Moment hierarchy for the spin-1/2 Heisenberg model on a five-coordinated tetragonal net, J = (1, 1, 0.4)

Spins 1/2 sit on an infinite five-coordinated tetragonal net. Its 3D cell has four sites (A1 to A4), and A1(0,0,1) is A1 shifted by (0,0,1) cells. Each cell's ten bonds form three symmetry classes:
class 1, J₁ = 1: A1–A1(0,0,1), A2–A2(0,0,1), A3–A3(0,0,1), A4–A4(0,0,1) (making chains)
class 2, J₂ = 1: A1–A2, A1–A3(0,1,−1), A2–A4(0,1,2), A3–A4 (making chains)
class 3, J₃ = 0.4: A1–A4(1,1,0), A2–A3 (making dimers)
H = Σ J Sᵢ·Sⱼ counts each bond once, with ħ = 1. Bound the ground-state energy per site, e.

Bounds and proved ranges are rounded outwards (lower ends down, upper ends up), and a tiny safety margin can shift even round values. Gaps and percentages come from the printed numbers.

Let c₁, c₂, c₃ be the means of ⟨S·S⟩ over each class. Then e = c₁ + c₂ + 0.2 c₃. Squares give a first bound. Their four-spin terms cancel by S×S = iS, and an unbonded pair is given its extreme S·S.
Let S be A1's spin, and L₁ the sum over A1(0,0,1), A1(0,0,−1), L₂ the sum over A2, A3(0,1,−1) and L₃ the spin of A4(1,1,0). For U = −3.14 S − 0.5 L₁ − 0.5 L₂ − 0.18 L₃ + iS×(L₁ + L₂ + 0.36 L₃) and V = 1.57 + S·(L₁ + L₂ + 0.36 L₃),
  0 ≤ U†·U + V² = 9.8596 + 10.56 S·L₁ + 10.56 S·L₂ + 4.2624 S·L₃ + L₁² + 2L₁·L₂ + 0.72 L₁·L₃ + L₂² + 0.72 L₂·L₃ + 0.1296 L₃².
On average S·L₁ = 2c₁, S·L₂ = 2c₂, S·L₃ = c₃, L₁² ≤ 2, L₁·L₂ ≤ 1, L₁·L₃ ≤ 0.5, L₂² ≤ 2, L₂·L₃ ≤ 0.5 and L₃² = 0.75, so 21.12 c₁ + 21.12 c₂ + 4.2624 c₃ ≥ −16.6768.
Multiplying by 0.04735 gives e ≥ −0.78965 + R, with the remainder R = −0.00004 c₁ − 0.00004 c₂ − 0.00183 c₃ (rounded away from zero). Since c₁ ≤ 1/4, c₂ ≤ 1/4 and c₃ ≤ 1/4, R ≥ −0.00048. So e ≥ −0.7902.

Any state bounds e from above. These repeat a unit along the given cell vectors, perhaps with commuting or disjoint gates on top, so that interval arithmetic can evaluate them on the infinite lattice.
optimized unit | repeated by | e ≤
16 unentangled spins | (1,1,0) (1,−1,−1) (0,0,2) | −0.4767
16 spins with 40 commuting gates exp(−iθSᶻSᶻ), one a bond, in local axes | (1,1,0) (1,−1,−1) (0,0,2) | −0.6065
one 16-site and one 4-site cluster | (1,0,0) (0,1,3) (0,1,−2) | −0.5890
one 16-site and one 4-site cluster joined by four 4-site gates | (1,0,0) (0,1,3) (0,1,−2) | −0.6244

The matrix ⟨P†Q⟩ over any list of operators is positive semidefinite in every state. A ground state averaged over symmetries keeps its energy, so entries can be equated under translations and 8 point operations, and many vanish or coincide by spin symmetries and time reversal. Optimizing over the remaining entries, or moments, is a semidefinite program, whose dual certificate is verified in interval arithmetic. The list is centred on A1, with 1 included, and reach is the sum of an operator's sites' distances from the centre, in bonds. For example, with A1, A1(0,0,1), A2 as sites 0 to 2, the matrix's real part, summed over components, includes
P \ Q | S₀ | S₁ | S₂ | iS₀×S₁ | iS₀×S₂
S₀ | 3/4 | c₁ | c₂ | −c₁ | −c₂
S₁ | c₁ | 3/4 | ⟨S₁·S₂⟩ | c₁ | 0
S₂ | c₂ | ⟨S₁·S₂⟩ | 3/4 | 0 | c₂
iS₀×S₁ | −c₁ | c₁ | 0 | 3/8 − (1/2)c₁ | (1/2)⟨S₁·S₂⟩
iS₀×S₂ | −c₂ | 0 | c₂ | (1/2)⟨S₁·S₂⟩ | 3/8 − (1/2)c₂

rung | operators added (how many) | moments | e ≥ | relative gap to −0.6244 | uncertified c₁, c₂, c₃ | seconds
1 | Sᵢ to reach 1 (6) | 9 | −1.6501 | 164% | −0.75, −0.75, −0.75 | <0.1
2 | Sᵢ to reach 3 (52) | 121 | −1.5046 | 141% | −0.70, −0.66, −0.75 | <0.1
3 | Sᵢ·Sⱼ on bonds to reach 3 (25) | 200 | −0.9958 | 59% | −0.47, −0.44, −0.43 | 0.1
4 | Sᵢ×Sⱼ on bonds to reach 3 (25) | 352 | −0.7197 | 15% | −0.34, −0.33, −0.21 | 0.2
5 | rank-2 SᵢSⱼ on bonds to reach 3 (25) | 352 | −0.7197 | 15% | −0.34, −0.33, −0.21 | 0.2
6 | products of spins two steps apart to reach 2 (72) | 875 | −0.7085 | 13% | −0.34, −0.33, −0.20 | 0.8
7 | three-spin products to reach 2 (40) | 1082 | −0.7080 | 13% | −0.34, −0.33, −0.20 | 1
8 | Sᵢ to reach 4 (112); Sᵢ×Sⱼ on bonds to reach 6 (82); three-spin products to reach 3 (120) | 4310 | −0.6974 | 12% | −0.34, −0.32, −0.20 | 41
Rank 2 is the symmetric traceless part of the tensor product, and pairs two steps apart get all three products. Three-spin products live on connected triples, as Sᵢ(Sⱼ·Sₖ) and Sᵢ·(Sⱼ×Sₖ). The levels of a three-arm star require 2c₂ + c₃ ≥ −1.25, but rungs 1, 2 and 3 have −2.25, −2.07 and −1.31. Rung 4 has −0.87.

Starting from rung 7's −0.7080, each group of operators is either dropped or extended by one shell, and the extensions' gains were used to choose rung 8:
operators | e ≥ if dropped | next reach (how many) | moments | e ≥ if extended
Sᵢ | −0.7333 | 4 (112) | 2123 | −0.7040
Sᵢ·Sⱼ on bonds | −0.7082 | 5 (75) | 1659 | −0.7079
Sᵢ×Sⱼ on bonds | −0.7244 | 5 (75) | 2234 | −0.7027
rank-2 SᵢSⱼ on bonds | −0.7080 | 5 (75) | 2811 | −0.7080
products of spins two steps apart | −0.7177 | not run | – | –
three-spin products | −0.7085 | 3 (120) | 1604 | −0.7047
Dropping Sᵢ costs most, 0.0253 or 30% of that rung's gap. Of the extensions that were run, that of Sᵢ×Sⱼ on bonds gains most, 0.0053 or 6.3% of that rung's gap. Adding Sᵢ·Sⱼ on bonds gained 0.5088 at first, but only 0.0002 of that is lost by dropping them now.

Rung 8 raises the −0.7902 worked out above to −0.6974, with a separate certificate that isn't printed. So −0.6974 ≤ e ≤ −0.6244, which is 0.1477 to 0.2207 below the unentangled state's −0.4767. Diagonalizing 20 sites with periods (1,0,0) (0,1,3) (0,1,−2) gives an uncertified −0.6786. Minimizing and maximizing a mean under rung 7 and e ≤ −0.6244 bounds it too.
symmetry-averaged mean | rung 8, uncertified | best trial state | proved range
c₁ | −0.337 | −0.281 | −0.454 to −0.144
c₂ | −0.321 | −0.322 | −0.448 to −0.137
c₃ | −0.196 | −0.110 | −0.462 to 0.192
S·S on A1–A2(0,0,−1) (2 steps) | 0.153 | not run | 0.014 to 0.201
S·S on A1–A1(0,0,2) (2 steps) | 0.147 | not run | ≥ −0.149
S·S on A1–A2(0,0,−2) (3 steps) | −0.065 | not run | −0.308 to 0.202
S·S on A1–A4(0,1,0) (3 steps) | −0.044 | not run | not run
S·S on A1–A2(1,0,0) (4 steps) | 0.053 | not run | not run

At other values of the spin S, rung 7 and a state with commuting gates, its repeating unit and angles chosen afresh for each row, give these bounds, beside the rung's uncertified means, all divided by S²:
S | e/S² ≥ | e/S² ≤ | relative gap | c₁ | c₂ | c₃ | S·S on A1–A2(0,0,−1)
1 | −2.3973 | −2.1555 | 11% | −1.13 | −1.08 | −0.92 | 0.63
3/2 | −2.2609 | −2.0636 | 9.6% | −1.06 | −1.01 | −0.96 | 0.63
2 | −2.1947 | −2.0285 | 8.2% | −1.03 | −0.97 | −0.97 | 0.64
5/2 | −2.1556 | −2.0038 | 7.6% | −1.01 | −0.95 | −0.98 | 0.64
3 | −2.1299 | −1.9874 | 7.2% | −1.00 | −0.94 | −0.98 | 0.64